A sum of squares for eight Majorana fermions with five couplings

The γᵢ are Hermitian, with γᵢγⱼ + γⱼγᵢ = 2δᵢⱼ, and act on 16 states, of both fermion parities. A string is a Hermitian product such as iγ₁γ₂, and squares to 1. Enclose the lowest eigenvalue E₀ of
  (a) H = 2iγ₃γ₄ − 2γ₁γ₂γ₃γ₆ − 3γ₁γ₂γ₄γ₅ − γ₁γ₂γ₆γ₇ − 2γ₂γ₆γ₇γ₈
  (b) H = −iγ₃γ₄ − γ₁γ₂γ₃γ₆ + γ₁γ₂γ₄γ₅ − γ₁γ₂γ₆γ₇ − γ₂γ₆γ₇γ₈

Bounds are rounded outwards (lower ones down, upper ones up). Unless stated otherwise, percentages come from the rounded numbers as printed.

(a) Giving each term its own lowest eigenvalue, E₀ ≥ −10. The aim is to write the energy as a constant plus squares A†A, whose means cannot be negative. Take
  A₁ = 2 + 5γ₃γ₇ − γ₁γ₈ + 5iγ₁γ₂γ₃γ₅ − iγ₁γ₂γ₄γ₆ − 5γ₃γ₄γ₅γ₆ + 5γ₄γ₅γ₆γ₇ − 8γ₁γ₃γ₇γ₈ − 10γ₁γ₄γ₅γ₆γ₇γ₈
    A₁†A₁ = 270 + 180γ₃γ₄γ₅γ₆ + 90γ₄γ₅γ₆γ₇ − 122γ₁γ₃γ₇γ₈ + 60iγ₁γ₂γ₃γ₄γ₆γ₇ + 116iγ₂γ₃γ₄γ₆γ₇γ₈
  A₂ = 2 − 6γ₁γ₂γ₃γ₆ − γ₃γ₇ − 2iγ₁γ₂γ₄γ₆ − 3γ₃γ₄γ₅γ₆ + 2γ₁γ₃γ₇γ₈
    A₂†A₂ = 58 − 24γ₁γ₂γ₃γ₆ − 12γ₃γ₄γ₅γ₆ + 8γ₁γ₃γ₇γ₈ − 12γ₁γ₂γ₆γ₇ + 24iγ₃γ₄ − 36γ₁γ₂γ₄γ₅ − 24γ₂γ₆γ₇γ₈ − 4iγ₁γ₂γ₃γ₄γ₆γ₇ − 6γ₄γ₅γ₆γ₇ − 8iγ₂γ₃γ₄γ₆γ₇γ₈
Let W = A₁†A₁ + 15A₂†A₂, and compare it with the energy term by term:
operator | coefficient in W | in 180H
iγ₃γ₄ | 15·24 = 360 | 360
γ₁γ₂γ₃γ₆ | 15·(−24) = −360 | −360
γ₁γ₂γ₄γ₅ | 15·(−36) = −540 | −540
γ₁γ₂γ₆γ₇ | 15·(−12) = −180 | −180
γ₂γ₆γ₇γ₈ | 15·(−24) = −360 | −360
γ₃γ₄γ₅γ₆ | 180 + 15·(−12) = 0 | 0
γ₄γ₅γ₆γ₇ | 90 + 15·(−6) = 0 | 0
γ₁γ₃γ₇γ₈ | −122 + 15·8 = −2 | 0
iγ₁γ₂γ₃γ₄γ₆γ₇ | 60 + 15·(−4) = 0 | 0
iγ₂γ₃γ₄γ₆γ₇γ₈ | 116 + 15·(−8) = −4 | 0
1 | 270 + 15·58 = 1140 | 0
So 180H = W − 1140 + 2γ₁γ₃γ₇γ₈ + 4iγ₂γ₃γ₄γ₆γ₇γ₈. As ⟨W⟩ ≥ 0 and no string's mean exceeds 1 in size, E₀ ≥ (−1140 − 2 − 4)/180 = −191/30 ≥ −6.3667.

For an upper bound, start from the uniform mixture with γ₁γ₂γ₄γ₅ = γ₁γ₂γ₃γ₆ = 1. With c = cos θ and s = sin θ, U = exp(iθG/2) has U†PU = cP + i·sPG if P anticommutes with G. Apply U in turn for
  G = iγ₁γ₄γ₅γ₆γ₇γ₈, c₁ = 4/5, s₁ = 3/5
  G = γ₁γ₂γ₄γ₆, c₂ = 12/13, s₂ = 5/13
  G = iγ₃γ₇, c₃ = 40/41, s₃ = −9/41
Only products of the fixed strings have nonzero means in the starting state, so ⟨iγ₃γ₄⟩ = −s₂c₃ = −200/533, ⟨γ₁γ₂γ₃γ₆⟩ = c₂c₃ = 480/533, ⟨γ₁γ₂γ₄γ₅⟩ = c₁c₂ = 48/65, ⟨γ₁γ₂γ₆γ₇⟩ = −c₂s₃ = 108/533, ⟨γ₂γ₆γ₇γ₈⟩ = s₁c₃ = 24/41. This gives ⟨H⟩ = 2·(−200/533) − 2·(480/533) − 3·(48/65) − 108/533 − 2·(24/41) ≤ −6.1403.

Hence −6.3667 ≤ E₀ ≤ −6.1403, a gap of 3.7% of the trial energy's depth below the spectrum's mean (at 0). Numerically (uncertified) E₀ ≈ −6.3246, so the upper bound has 81% of the slack. Of the unrounded lower bound's slack in the ground state, in shares rounded to add up, the squares in turn hold 12%, 21%, and the leftover terms 67%.

(b) Term by term, E₀ ≥ −5. Take
  A₁ = 5iγ₃γ₄ − 5γ₁γ₂γ₃γ₆ + 5γ₁γ₂γ₄γ₅ + 4iγ₁γ₂γ₃γ₅ + 4iγ₁γ₂γ₄γ₆ + 5γ₃γ₄γ₅γ₆ + γ₄γ₅γ₆γ₇ + γ₁γ₃γ₇γ₈
    A₁†A₁ = 134 + 90γ₁γ₂γ₄γ₅ − 90γ₁γ₂γ₃γ₆ + 30iγ₅γ₆ + 82γ₃γ₄γ₅γ₆ − 80iγ₃γ₄ − 10γ₂γ₆γ₇γ₈ − 10γ₁γ₂γ₆γ₇ + 8iγ₁γ₂γ₃γ₄γ₆γ₇ + 8iγ₂γ₃γ₄γ₆γ₇γ₈
  A₂ = 10γ₁γ₂γ₄γ₅ − 5γ₃γ₇ + iγ₁γ₂γ₃γ₅ − 3iγ₁γ₂γ₄γ₆ + 8γ₄γ₅γ₆γ₇ + 5γ₁γ₃γ₇γ₈ − 8γ₁γ₄γ₅γ₆γ₇γ₈
    A₂†A₂ = 288 − 20iγ₃γ₄ − 60iγ₅γ₆ − 160γ₁γ₂γ₆γ₇ − 160γ₂γ₆γ₇γ₈ − 14iγ₁γ₂γ₃γ₄γ₆γ₇ − 166γ₃γ₄γ₅γ₆ − 14iγ₂γ₃γ₄γ₆γ₇γ₈
Let W = 2A₁†A₁ + A₂†A₂:
operator | in W | in 180H
iγ₃γ₄ | 2·(−80) − 20 = −180 | −180
γ₁γ₂γ₃γ₆ | 2·(−90) = −180 | −180
γ₁γ₂γ₄γ₅ | 2·90 = 180 | 180
γ₁γ₂γ₆γ₇ | 2·(−10) − 160 = −180 | −180
γ₂γ₆γ₇γ₈ | 2·(−10) − 160 = −180 | −180
iγ₅γ₆ | 2·30 − 60 = 0 | 0
γ₃γ₄γ₅γ₆ | 2·82 − 166 = −2 | 0
iγ₁γ₂γ₃γ₄γ₆γ₇ | 2·8 − 14 = 2 | 0
iγ₂γ₃γ₄γ₆γ₇γ₈ | 2·8 − 14 = 2 | 0
1 | 2·134 + 288 = 556 | 0
So 180H = W − 556 + 2γ₃γ₄γ₅γ₆ − 2iγ₁γ₂γ₃γ₄γ₆γ₇ − 2iγ₂γ₃γ₄γ₆γ₇γ₈. Thus E₀ ≥ (−556 − 2 − 2 − 2)/180 = −281/90 ≥ −3.1223.

For an upper bound, start from the uniform mixture with iγ₃γ₄ = γ₂γ₆γ₇γ₈ = 1. Apply U in turn for
  G = iγ₁γ₈, c₁ = 21/29, s₁ = 20/29
  G = γ₁γ₂γ₄γ₆, c₂ = 15/17, s₂ = 8/17
  G = γ₁γ₂γ₃γ₅, c₃ = 12/13, s₃ = 5/13
Then ⟨iγ₃γ₄⟩ = c₂c₃ = 180/221, ⟨γ₁γ₂γ₃γ₆⟩ = s₂c₃ = 96/221, ⟨γ₁γ₂γ₄γ₅⟩ = −c₂s₃ = −75/221, ⟨γ₁γ₂γ₆γ₇⟩ = s₁c₂ = 300/493, ⟨γ₂γ₆γ₇γ₈⟩ = c₁c₃ = 252/377. This gives ⟨H⟩ = −180/221 − 96/221 − 75/221 − 300/493 − 252/377 ≤ −2.8651.

Hence −3.1223 ≤ E₀ ≤ −2.8651, a gap of 9.0% of the trial energy's depth below the spectrum's mean (at 0). Numerically E₀ ≈ −3.0777, so the upper bound has 83% of the slack. The squares hold 28%, 8%, and the leftover terms 64%.